Lehmann's bounds on two ¹A′ levels of BLiH⁷⁺ (isosceles triangle with apex angle 90°, R = 0.8 bohr)

Two electrons move in the continuum around fixed nuclei: B and H are each a distance R from Li, at an angle of 90°, where R = 0.8. In atomic units Ĥ = h₁ + h₂ + 1/r₁₂, with h = −∇²/2 − 5/r_B − 3/r_Li − 1/r_H. Energies omit the nuclear repulsion, 3/0.8 + 15/0.8 + 5/1.1314 ≈ 26.919. The point group is Cs, with B at (0.37, 0, 0), Li at (−0.41, −0.19, 0) and H at (−0.60, 0.58, 0). In the sector ¹A′ (totally symmetric), the levels are E₀ ≤ E₁ ≤ …, with each multiplet counted once. Enclose the lowest few together.

Energy bounds are rounded outwards (lower ones and ρ down, upper ones up), and certified gaps are rounded up. The height above E₀ and its percentage come from the printed bounds.

The states of h below −2.05 are counted by the eigenvalues above 1 of its Birman–Schwinger kernel. Expanding that in 1950 Sturmians, with a bound on the rest, shows that eigenvalue number 30 is at most 0.965, so there are only 29: 19×a′ + 10×a″. Gaussian orbitals |i⟩ approximate those, and 5×a′ + 2×a″ more allow for correlation. Bounds on their residuals prove h ≥ Σ eᵢ|i⟩⟨i| − 2.05(1 − P), where P projects on all 36. These are the main ones used below, with their radius about the centre of charge, their mean inverse distance from each kind of centre (which shows where they sit) and their e:

orbital | √⟨r²⟩ | ⟨1/r_B⟩ | ⟨1/r_Li⟩ | ⟨1/r_H⟩ | e
1a′ | 0.477 | 4.86 | 1.38 | 0.92 | −17.310
2a′ | 0.633 | 1.64 | 3.22 | 1.28 | −11.186
3a′ | 0.870 | 1.35 | 1.27 | 1.39 | −7.406
4a′ | 1.2 | 1.36 | 0.88 | 0.72 | −6.027
5a′ | 1.1 | 1.24 | 1.30 | 0.98 | −5.092
6a′ | 1.2 | 1.07 | 1.08 | 1.30 | −4.970

Without repulsion a configuration has its bare energy, the sum of its e. A state with an electron outside P is only known to lie above −17.310 − 2.05 = −19.360, a ceiling on every bound from these orbitals. Bazley's projection restores part of the repulsion: by Cauchy–Schwarz, 1/r₁₂ is at least the operator that is (Q r₁₂ Q)⁻¹ on a set Q of configurations and 0 elsewhere, so that replacement lowers every level.

Alone in Q, a configuration is lifted by 1/⟨r₁₂⟩, which is less than its true ⟨1/r₁₂⟩, while the others stay at their bare energies. The lowest few are:

sector | configuration | bare | ⟨r₁₂⟩ | bare + 1/⟨r₁₂⟩ | ⟨1/r₁₂⟩
¹A′ | (1a′)² | −17.310 − 17.310 = −34.620 | 0.4557 | −32.43 | 3.02
¹A′ | 1a′ 2a′ | −17.310 − 11.186 = −28.496 | 0.7935 | −27.24 | 1.71
¹A′ | 1a′ 3a′ | −17.310 − 7.406 = −24.716 | 0.8991 | −23.60 | 1.43
¹A′ | 1a′ 4a′ | −17.310 − 6.027 = −23.337 | 1.060 | −22.39 | 1.31
¹A′ | 1a′ 5a′ | −17.310 − 5.092 = −22.402 | 1.158 | −21.54 | 1.23
¹A′ | (2a′)² | −11.186 − 11.186 = −22.372 | 0.6813 | −20.90 | 2.04
¹A′ | 1a′ 6a′ | −17.310 − 4.970 = −22.280 | 1.238 | −21.47 | 1.07

That projection supplies a ρ ≤ Eₙ. Take the lowest n Ritz functions ψ of K correlated Gaussians, with upper bounds λ and residuals r = (Ĥ − λ)ψ. If their matrix of (Ĥ − x)(Ĥ − ρ) has k negative eigenvalues, then at least k levels lie between x and ρ, so Eₙ₋ₖ > x. That is Lehmann's bound. Even with half its kinetic energy, h is certified to stay above −32. So with T the electrons' kinetic energy and any s > 0, Ĥ + c ≥ (T + s)/2 for c = 64 + s/2. Dividing the product by Ĥ + c gives a weighted bound, in which (ρ + c)μ takes the place of ‖r‖² when x is near λ, for a certified μ ≥ 2⟨r|(T + s)⁻¹|r⟩. For comparison, "one by one" estimates the gap from applying that to single functions from the top down, each taking as its ρ the better of the result for the level above and Bazley's bound on it.

¹A′ has 24·25/2 (a′⊗a′) + 12·13/2 (a″⊗a″) = 378 configurations. With Q made from the lowest orbitals:

orbitals | size of Q | E₀ ≥ | E₁ ≥ | E₂ ≥
1 | 1 | −32.426 | −28.496 | −24.716
2 | 3 | −32.352 | −27.148 | −24.716
3 | 6 | −32.348 | −27.146 | −23.601
4 | 7 | −32.343 | −27.145 | −23.601
6 | 16 | −32.288 | −27.096 | −23.597
9 | 31 | −32.274 | −27.078 | −23.572
13 | 55 | −32.270 | −27.077 | −23.533
29 | 245 | −32.248 | −27.056 | −23.516
32 | 308 | −32.164 | −27.000 | −23.506
36 | 378 | −32.025 | −26.933 | −23.449

Take n = 2, ρ = −23.449, s = 20 and c = 74. In brackets is each Ritz value's gap to its weighted lower bound, with both rounded outwards:

K | λ₀ | λ₁ | seconds
8 | −31.563 (2.072) | −26.543 (5.780) | 0.5
16 | −31.707 (0.474) | −26.728 (1.597) | 0.9
32 | −31.735 (0.091) | −26.777 (0.419) | 2.0
64 | −31.740 (0.013) | −26.790 (0.063) | 5.0
128 | −31.7415 (0.0014) | −26.7919 (0.0065) | 15
256 | −31.74162 (0.00018) | −26.79210 (0.00089) | 54

At K = 256, the certified gaps compare with the estimates from the matrix's diagonal alone:

level | ‖r‖²/(ρ − λ) | unweighted gap | μ(ρ + c)/(ρ − λ) | weighted gap | one by one
E₀ | 3.87/8.29262 ≈ 0.47 | 0.48 | 2.80×10⁻⁵·50.551/8.29262 ≈ 0.00017 | 0.00018 | 0.00027
E₁ | 3.53/3.34310 ≈ 1.1 | 1.1 | 5.82×10⁻⁵·50.551/3.34310 ≈ 0.00088 | 0.00089 | 0.00088

level | leading configurations (uncertified) | best enclosure | height above E₀
E₀ | (1a′)² 98% | [−31.74180, −31.74162] | —
E₁ | 1a′ 2a′ 97% | [−26.79299, −26.79210] | [4.94863, 4.94970] (±0.011%)